Barta's bound for the Heisenberg model on a 14-site fragment of the square lattice

For 14 spins 1/2, H = Σ Sᵢ·Sⱼ over 18 bonds: 1–3, 2–3, 2–6, 3–4, 3–7, 4–8, 5–6, 5–10, 6–7, 6–11, 7–8, 7–12, 9–10, 10–11, 10–13, 11–12, 11–14, 13–14. Bound the lowest energy E with total Sᶻ = 1, and the step from E to the lowest energy with Sᶻ = 2.

Bounds are rounded outwards (lower ones down, upper ones up) unless marked “about”. Errors and the step's range come from the printed bounds.

Rotating the sublattice {3,6,8,10,12,14} by π about z (Marshall) makes every exchange element −1/2, so E ≥ min Hψ/ψ for any ψ > 0 on the 3003 configurations with 6 spins down. By Lieb–Mattis the ground state has spin (8 − 6)/2 = 1, so E is its energy. If a counts antiparallel bonds, ψ = 1 has Hψ/ψ = 4.5 − a. As a is at most 18 and averages 18×2×6×8/(14×13) = 864/91, −13.5 ≤ E ≤ −4.994.

Take ψ = tᵃ with t = 1.3. Exchanging an antiparallel bond's spins adds −½t^(the change in a) to the diagonal energy. The worst configuration at each a:
a | configurations | down spins of the worst | Hψ/ψ
18 | 1 | {3,6,8,10,12,14} | −4.5 − ½(2t⁻² + 2t⁻³ + 10t⁻⁴ + 4t⁻⁶) ≥ −7.712
16 | 3 | {3,6,8,10,12,13} | −3.5 − ½(t² + t⁻¹ + 4t⁻² + t⁻³ + 7t⁻⁴ + 2t⁻⁶) ≥ −7.574
15 | 24 | {3,6,8,9,11,13} | −3 − ½(2 + t⁻¹ + 8t⁻² + t⁻³ + 3t⁻⁴) ≥ −7.505
14 | 47 | {3,6,8,10,11,13} | −2.5 − ½(t² + t + 3 + 5t⁻² + t⁻³ + 3t⁻⁴) ≥ −7.728
13 | 112 | {1,4,6,7,10,11} | −2 − ½(2t² + 3 + 2t⁻¹ + 6t⁻²) ≥ −7.735
12 | 230 | {3,5,7,8,10,14} | −1.5 − ½(3t² + 4 + 2t⁻¹ + 3t⁻²) ≥ −7.692
11 | 460 | {1,2,6,8,10,11} | −1 − ½(4t² + t + 4 + t⁻¹ + t⁻²) ≥ −7.711
10 | 569 | {3,7,8,10,12,13} | −0.5 − ½(t⁶ + 2t² + 4 + 2t⁻¹ + t⁻²) ≥ −7.669
9 | 664 | {1,5,6,7,8,13} | −½(t⁴ + 5t² + t + 2) ≥ −7.304
8 | 458 | {2,5,6,7,8,13} | 0.5 − ½(t⁶ + 5t² + 2) ≥ −7.139
7 | 280 | {1,3,4,5,10,13} | 1 − ½(3t⁴ + 3t² + t) ≥ −6.470
6 | 103 | {6,7,8,11,12,14} | 1.5 − ½(2t⁶ + 4t²) ≥ −6.707
5 | 40 | {4,5,8,9,10,13} | 2 − ½(t⁶ + 3t⁴ + t²) ≥ −5.543
4 | 8 | {2,3,4,6,7,8} | 2.5 − ½(2t⁴ + t³ + t²) ≥ −2.300
3 | 4 | {1,3,4,7,8,12} | 3 − ½(t⁶ + 2t⁴) ≥ −2.270
So E ≥ −7.735. Raising t worsens the row a = 11, and lowering it a = 13. Numerically, those values of a hold 7.0% and 6.7% of the true state's weight.

For comparison, H is the sum of the stars of 2 and 4 bonds around {3,6,8,10,12,14}, with the minima −(2 + 2)/4 and −(4 + 2)/4, so E ≥ −3×1 − 3×1.5 = −7.5.

The eigenvector certifies −6.84723 ≤ E ≤ −6.84722. Barta's and Rayleigh's bounds, each optimized, with parameters counted after symmetry and errors relative to that upper end:
  tᵃ (1 parameter): −7.732 (13%) and −6.396 (6.6%)
  a factor per bond and site (16 parameters, 0.1 s): −7.363 (7.5%) and −6.666 (2.6%)
  + pairs at distance 2 (31 parameters, 0.3 s): −7.170 (4.7%) and −6.768 (1.2%)
  + all pairs (48 parameters, 0.3 s): −7.101 (3.7%) and −6.815 (0.47%)
Rayleigh's best t is about 1.418, and at its unrounded value Barta's bound is about −10.6.

With 5 spins down, such functions give [−6.509, −6.173]. So by them alone the step lies between −6.509 + 6.815 = 0.306 and −6.173 + 7.101 = 0.928. That sector's eigenvector certifies [−6.21082, −6.21081], and the two eigenvectors narrow the difference to [0.6364, 0.63642].